Ground-state bootstrap of a double well coupled to three harmonic modes

On the whole of ℝ⁴, with ħ = 1, H = ½(p_x² + p_y² + p_z² + p_w²) + V and
  V = 0.25(x² − 1)² + (y − x²/2)² + 2(z − x²/2)² + 0.5(w − x²/2)².
Bound the ground energy E₀ on both sides.

Bounds, including derived ones, are rounded outwards (lower ones down, upper ones up). Widths, growth factors and percentages come from the printed numbers, and keep two significant digits.

Expanded, V = 1.125x⁴ − x²y − 2x²z − 0.5x²w − 0.5x² + y² + 2z² + 0.5w² + 0.25. The ground state is invariant under x → −x. The partial derivatives of V are
  V_x = 4.5x³ − 2xy − 4xz − xw − x
  V_y = −x² + 2y
  V_z = −2x² + 4z
  V_w = −0.5x² + w
Stationarity, ⟨[H, O]⟩ = 0, gives
  O = xp_x: ⟨p_x²⟩ = 4.5⟨x⁴⟩ − 2⟨x²y⟩ − 4⟨x²z⟩ − ⟨x²w⟩ − ⟨x²⟩
  O = yp_y: ⟨p_y²⟩ = −⟨x²y⟩ + 2⟨y²⟩
  O = zp_z: ⟨p_z²⟩ = −2⟨x²z⟩ + 4⟨z²⟩
  O = wp_w: ⟨p_w²⟩ = −0.5⟨x²w⟩ + ⟨w²⟩
  O = p_y: −⟨x²⟩ + 2⟨y⟩ = 0
  O = p_z: −2⟨x²⟩ + 4⟨z⟩ = 0
So E₀ = ⟨ε⟩, with ε = 3.375x⁴ − 2.5x²y − 5x²z − 1.25x²w − x² + 2y² + 4z² + w² + 0.25.

Every state has ⟨O†O⟩ ≥ 0, and the ground state also has ⟨O†[H, O]⟩ ≥ 0, as O cannot lower its energy. For O = ∂_x + W, with a polynomial W, these are ⟨P⟩ ≥ 0 and ⟨N⟩ ≥ 0, where
  P = xV_x + W² − W_x, N = ½V_xx − 2WV_x + 0.5|∇W|², and likewise in the other variables.

From below:
  O = ∂_x + 0.4x: P₁ = 4.5x⁴ − 2x²y − 4x²z − x²w − 0.84x² − 0.4
  O = ∂_y + 1.4y − 0.7x²: P₂ = 0.49x⁴ − 2.96x²y + 3.96y² − 1.4
  O = ∂_z + 2z − x²: P₃ = x⁴ − 6x²z + 8z² − 2
  O = ∂_w + w − 0.5x²: P₄ = 0.25x⁴ − 1.5x²w + 2w² − 1
  ε − 0.5P₁ − 0.5P₂ − 0.5P₃ − 0.5P₄ = 0.255x⁴ − 0.02x²y − 0.58x² + 0.02y² + 2.65
This equals 2.3 + vᵀGv, where the positive pivots of G's Gaussian elimination show that it is a sum of squares:
  v = (y, x², 1), G = [0.02, −0.01, 0; −0.01, 0.255, −0.29; 0, −0.29, 0.35], pivots ≈ 0.020, 0.25, 0.014
Hence E₀ ≥ 2.3.

From above:
  O = ∂_x + 4.6x: N₅ = −41.4x⁴ + 18.4x²y + 36.8x²z + 9.2x²w + 15.95x² − y − 2z − 0.5w + 10.08
  O = ∂_y + 1.4y: N₆ = 2.8x²y − 5.6y² + 1.98
  O = ∂_z + 2z + 0.1x²: N₇ = 0.4x⁴ + 7.2x²z + 0.02x² − 16z² + 4
  O = ∂_w + w: N₈ = x²w − 2w² + 1
  −ε − 0.0875N₅ − 0.368N₆ − 0.252N₇ − 0.515N₈ + 0.046V_y − 0.04V_z + 0.048V_w = 0.1467x⁴ − 0.1404x²y − 0.0344x²z − 0.07x²w − 0.390665x² + 0.0608y² + 0.032z² + 0.03w² + 0.1795y + 0.015z + 0.09175w − 3.38364
This equals −3.7 + vᵀGv:
  v = (w, z, y, x², 1), G = [0.03, 0, 0, −0.035, 0.045875; 0, 0.032, 0, −0.0172, 0.0075; 0, 0, 0.0608, −0.0702, 0.08975; −0.035, −0.0172, −0.0702, 0.1467, −0.1953325; 0.045875, 0.0075, 0.08975, −0.1953325, 0.31636], pivots ≈ 0.030, 0.032, 0.061, 0.016, 0.037
Hence E₀ ≤ 3.7.

Give weight 1 to x and weight 2 to y, z, w and each momentum. Both conditions, for all O up to a total weight, and stationarity, for products of two such O, form a semidefinite program in the moments. Its least and greatest ⟨H⟩ bound E₀, and its duals are checked exactly. The width between the bounds is relative to the zero-point energy, E₀ − min V ≈ 2.83.

constraints | free moments | lower | upper | width | seconds
⟨V⟩ with position moments only | 14 | 0 | none | — | 0.009
weight 2, without ⟨O†[H, O]⟩ ≥ 0 | 8 | 2.32 | none | — | 0.02
weight 2 (10 operators) | 8 | 2.32 | 3.61 | 0.46 | 0.03
weight 3 (18 operators) | 24 | 2.8190 | 2.93 | 0.039 | 0.06
weight 4 (54 operators) | 62 | 2.825778 | 2.82598 | 7.1×10⁻⁵ | 1
weight 5 (90 operators) | 172 | 2.8258614 | 2.82586265 | 4.4×10⁻⁷ | 8

Trial states give E₀ ≤ 2.904 (Hartree product) and E₀ ≤ 2.8258633 (20 oscillator states a variable). The bootstrap's upper bound passes the first at weight 4.

With constraints left out at weight 4, each bound's distance from the opposite end of the best interval, [2.8258614, 2.82586265], grows by the factor in brackets:

restriction | lower | upper
⟨O†O⟩ only without momenta | 2.63 (×2300) | 2.8343 (×71)
⟨O†[H, O]⟩ ≥ 0 only to weight 3, stationarity kept | 2.8228 (×36) | 2.921 (×800)
⟨O†O⟩ only to weight 3 | 2.8242 (×20) | 2.8271 (×10)
no O of weight 4 acts on y | 2.82562 (×2.9) | 2.8285 (×22)
no O of weight 4 acts on w | 2.82566 (×2.4) | 2.8276 (×15)

The same constraints bound other means. The further columns are uncertified.

mean of | certified at weight 4 | a loose optimum at weight 2, without ⟨O†[H, O]⟩ ≥ 0 | Hartree product state
y | [0.22650, 0.22664] | 0.59 | 0.19
z | [0.22650, 0.22664] | 0.59 | 0.19
w | [0.22650, 0.22664] | 0.59 | 0.19
x² | [0.45300, 0.45328] | 1.18 | 0.38
y² | [0.42453, 0.42457] | 0.70 | 0.39
z² | [0.32653, 0.32657] | 0.60 | 0.29
w² | [0.56626, 0.56631] | 0.85 | 0.54
x²y² | [0.23130, 0.23147] | not fixed | 0.15
zw | [0.06997, 0.07002] | 0.35 | 0.036

The variance of z is at least 0.275, so the dipole sum rule makes its polarizability at least 4 × 0.275² ≥ 0.302. A Gaussian with variances 0.33, 0.35, 0.25 and 0.5, centred at (0, 0.16, 0.16, 0.16), gives E₀ ≤ 2.944, above the best upper bound by 4.2% of the zero-point energy. The harmonic approximation min V + ½Σω, with min V ≈ 0 and ω ≈ 0.63, 1.13, 1.65, 3.41, gives 3.41, which is provably too high.